The first gap of a non-separable two-dimensional optical lattice, without searching the zone

An atom in the infinite continuum has H = −(∂x² + 1.5∂y²) + V, of period 2π in each coordinate, with

V = −C₁ − C₂ + 0.4 C₃
C₁ = cos x
C₂ = cos y
C₃ = cos x cos y

All quantities are dimensionless, and Eₙ(k) is the nth Bloch level. Bound Δ = min E₂(k) − max E₁(k).

Bounds are rounded outwards (lower ones down, upper ones up). Percentages and bounds on Δ come from the printed numbers.

First compare with separable potentials. For factors in [−1, 1], a product falls short of 1 by at most the sum of their shortfalls, and is at most the mean of their squares. Both bounds are exact at the origin:

−1 + cos x + cos y ≤ C₃ ≤ 1/2 + (1/4) cos 2x + (1/4) cos 2y
V ≥ V₋ = −0.4 − 0.6 cos x − 0.6 cos y
V ≤ V₊ = 0.2 − cos x + 0.1 cos 2x − cos y + 0.1 cos 2y

Their bands are sums of one-dimensional bands, whose edges are periodic or antiperiodic levels. Leaving out the constants:

axis | V₋: band 1 starts above | V₋: band 2 starts above | V₊: band 1 ends below
x | −0.159 | 0.498 | −0.328
y | −0.113 | 0.641 | −0.181

So E₁ ≤ 0.2 − 0.328 − 0.181 = −0.309 and, exciting along x, E₂ ≥ −0.4 + 0.498 − 0.113 = −0.015. That proves Δ ≥ 0.294.

Next put walls at x, y = ±π. Every Bloch state is allowed by free (Neumann) walls, and every state within hard (Dirichlet) walls obeys any Bloch condition. So at all k, E₂ is at least the second free level N₂, and E₁ at most the first hard level D₁. The box's states separate by parity. Term by term V ≥ −(1×1 + 1×1 + 0.4×1) = −2.4, and subdividing the cell proves V ≥ v = −1.61.

The factor cosⁿ(x/2) vanishes on the walls, and has ⟨−∂x²⟩ = n²/(8n − 4) and ⟨cos hx⟩ = n!²/[(n − h)!(n + h)!]. The product with n = 2 and 1 has kinetic energy 1/3 + 3/8, and ⟨C₁⟩ = 2/3, ⟨C₂⟩ = 1/2 and ⟨C₃⟩ = 1/3. So D₁ ≤ −0.325, which with the bound from V₋ gives Δ ≥ 0.31.

N₂ is the least of the second all-even free level and the other parities' lowest ones. To see how one is bounded, take the lowest that is odd only in x.

function | kinetic energy t | mean square
f₁ = sin(x/2) | 0.25 | 1/2
f₂ = sin(x/2) cos y | 1.75 | 1/4
f₃ = sin(3x/2) | 2.25 | 1/2
f₄ = sin(3x/2) cos y | 3.75 | 1/4
f₅ = sin(x/2) cos 2y | 6.25 | 1/4
f₆ = sin(3x/2) cos 2y | 8.25 | 1/4

C₁f₁ = −(1/2) f₁ + (1/2) f₃
C₂f₁ = f₂
C₃f₁ = −(1/2) f₂ + (1/2) f₄
Vf₁ = 0.5 f₁ − 1.2 f₂ − 0.5 f₃ + 0.2 f₄
C₁f₂ = −(1/2) f₂ + (1/2) f₄
C₂f₂ = (1/2) f₁ + (1/2) f₅
C₃f₂ = −(1/4) f₁ + (1/4) f₃ − (1/4) f₅ + (1/4) f₆
Vf₂ = −0.6 f₁ + 0.5 f₂ + 0.1 f₃ − 0.5 f₄ − 0.6 f₅ + 0.1 f₆

Orthogonal to f₁ and f₂, H ≥ t + v ≥ 2.25 − 1.61 = 0.64. So E = 0.06 is a lower bound if the Schur complement of H − E on f₁ and f₂ is nonnegative. Each other function lowers that by at most the product of its couplings over t + v − E, which leaves 1/2 × [[a, b], [b, c]], with
a = 0.69 − 0.25/0.58 − 0.02/2.08 ≥ 0.249
c = 1.095 − 0.01/0.58 − 0.125/2.08 − 0.18/4.58 − 0.005/6.58 ≥ 0.977
|b| = |−0.6 + 0.05/0.58 + 0.05/2.08| ≤ 0.49
As a > 0 and ac ≥ b², this level is at least 0.06. That is above the −0.015 from V₋.

In large bases of sines and cosines, Ritz's method and a Schur complement, with V ≥ −1.61 on the omitted functions, give:

walls | first function | its energy | lowest level | second level
free | 1 | 0 | [−0.560, −0.559] | [0.887, 0.888]
free | sin(y/2) | 0.875 | [0.316, 0.317] | –
free | sin(x/2) | 0.75 | [0.26230, 0.26231] | –
free | sin(x/2) sin(y/2) | 1.725 | [1.384, 1.385] | –
hard | cos(x/2) cos(y/2) | −0.275 | [−0.38192, −0.38191] | –

So N₂ ≥ 0.26230, from the sin(x/2) level, D₁ ≤ −0.38191, and Δ ≥ 0.64421. Conversely, E₂ ≤ 0.26231 at k = (1/2, 0) and E₁ ≥ −0.38192 at (1/2, 1/2), so Δ ≤ 0.64423. Reflected in the walls, a box's states are Bloch states, and here the walls lose nothing within the precision. Smaller bases, with at least one function for each level, fall short of that upper bound on Δ as follows.

kinetic energy up to | free functions | N₂ ≥ | D₁ ≤ | Δ ≥ | relative shortfall | time
1 | 5 | −0.72 | −0.27 | −0.45 | 170% | 21 ms
2.5 | 10 | 0.24 | −0.27 | 0.51 | 21% | 41 ms
5 | 17 | 0.2578 | −0.3809 | 0.6387 | 0.86% | 23 ms
10 | 33 | 0.26229 | −0.38191 | 0.64420 | 0.0047% | 23 ms

Moving one pair of walls to 0 and 2π gives N₂ ≥ −0.515 and D₁ ≤ 0.344 for x; N₂ ≥ −0.433 and D₁ ≤ 0.341 for y. Each of these fails to separate the bands.